Two proposed lower bounds for three attracting masses, 7, 7 and 9

In the 3D continuum (ħ = 1), three particles with masses 7, 7 and 9 have
H = p₁²/14 + p₂²/14 + p₃²/18 − 3/r₁₂ − 2/r₁₃ − 5/r₂₃.
E is the bottom of the spectrum at zero total momentum, with no exchange symmetry imposed.
Test these claims.
(a) With reduced masses 7/2, 63/16 and 63/16, no pair can lie below its own ground state, so E ≥ −63/4 − 63/8 − 1575/32.
(b) The local energy of exp(−21r₁₂/4 − 63r₁₃/16 − 315r₂₃/32) is at least its value for a large triangle, where the 1/r terms vanish and no cosine exceeds 1: E ≥ (−63/4 − 63/8 − 1575/32 − 189/16 − 945/32 − 2205/128)/4.

Final and intermediate bounds are rounded outwards (lower ones down, upper ones up), with their coefficients rounded in the safe direction. The gap comes from the printed bounds.

1. A trial state. Any state's mean energy bounds E from above. Put r₁₂ = x + y, r₁₃ = x + z, r₂₃ = y + z, with volume r₁₂r₁₃r₂₃ dx dy dz. For the weight exp(−αx − βy − γz), let Π = αβγ. In units of 1/Π³, the overlap (the integral of 1) is 2(α + β + γ)(αβ + αγ + βγ) − 4Π, and the integral of 1/r₁₂ is 2α²β² + (α + β + γ)Π. By parts, ψ = e^(−F) has ⟨p²⟩ = ⟨∇²F⟩/2. Take ψ = exp(−r₁₂/2 − r₁₃/2 − r₂₃).
ψ² has (α, β, γ) = (2, 3, 3), Π = 18 and overlap 2·8·21 − 4·18 = 264. 1/r₁₂ gives 2·6² + 144 = 216, 1/r₁₃ gives 2·6² + 144 = 216 and 1/r₂₃ gives 2·9² + 144 = 306.
Then p₁² gives (1/2)·216 + (1/2)·216 = 216, p₂² gives (1/2)·216 + 306 = 414 and p₃² gives (1/2)·216 + 306 = 414. The kinetic energy is (1/14)·216 + (1/14)·414 + (1/18)·414 = 68 and the net attraction is 3·216 + 2·216 + 5·306 = 2610.
Multiplying the exponents by λ gives ⟨H⟩ ≤ 0.2576λ² − 9.886λ. At λ ≈ 19.19, E ≤ −9.886²/(4·0.2576) ≤ −94.8.

2. A bound that holds. Each of these momenta is conjugate to its pair's separation, and is squared using p₁ + p₂ + p₃ = 0:
k₁₂ = 2p₁/3 − p₂/3, k₁₂² = 2p₁²/3 + p₂²/3 − 2p₃²/9
k₁₃ = 2p₁/3 − p₃/3, k₁₃² = 2p₁²/3 − 2p₂²/9 + p₃²/3
k₂₃ = p₂/2 − p₃/2, k₂₃² = −p₁²/4 + p₂²/2 + p₃²/2
The kinetic energy is at least 31k₁₂²/350 + 0.06k₁₃² + 58k₂₃²/525, term by term:
p₁²: (2/3)(31/350) + (2/3)·0.06 − (1/4)(58/525) = 1/14
p₂²: (1/3)(31/350) − (2/9)·0.06 + (1/2)(58/525) = 1/14
p₃²: −(2/9)(31/350) + (1/3)·0.06 + (1/2)(58/525) = 1/18
As ak² − g/r ≥ −g²/(4a), E ≥ −(9/(31/350) + 4/0.06 + 25/(58/525))/4 ≥ −98.7.

3. The claims.
(a) comes to −72.9 (rounded down), and is false: the trial state lies at least 21.9 below it. At zero total momentum the pairs' kinetic energies add up to the total only with the weights (mᵢ + mⱼ)/23, which are 14/23, 16/23 and 16/23.
(b) comes to −32.9 (rounded down), and is false: the trial state lies at least 61.9 below it. Those exponents are half the cusp values, so −3/(2r₁₂) − 1/r₁₃ − 5/(2r₂₃) is left over and the local energy has no lower bound.

Result: −98.7 ≤ E ≤ −94.8. The gap is 4.1% of the trial state's total binding, 94.8.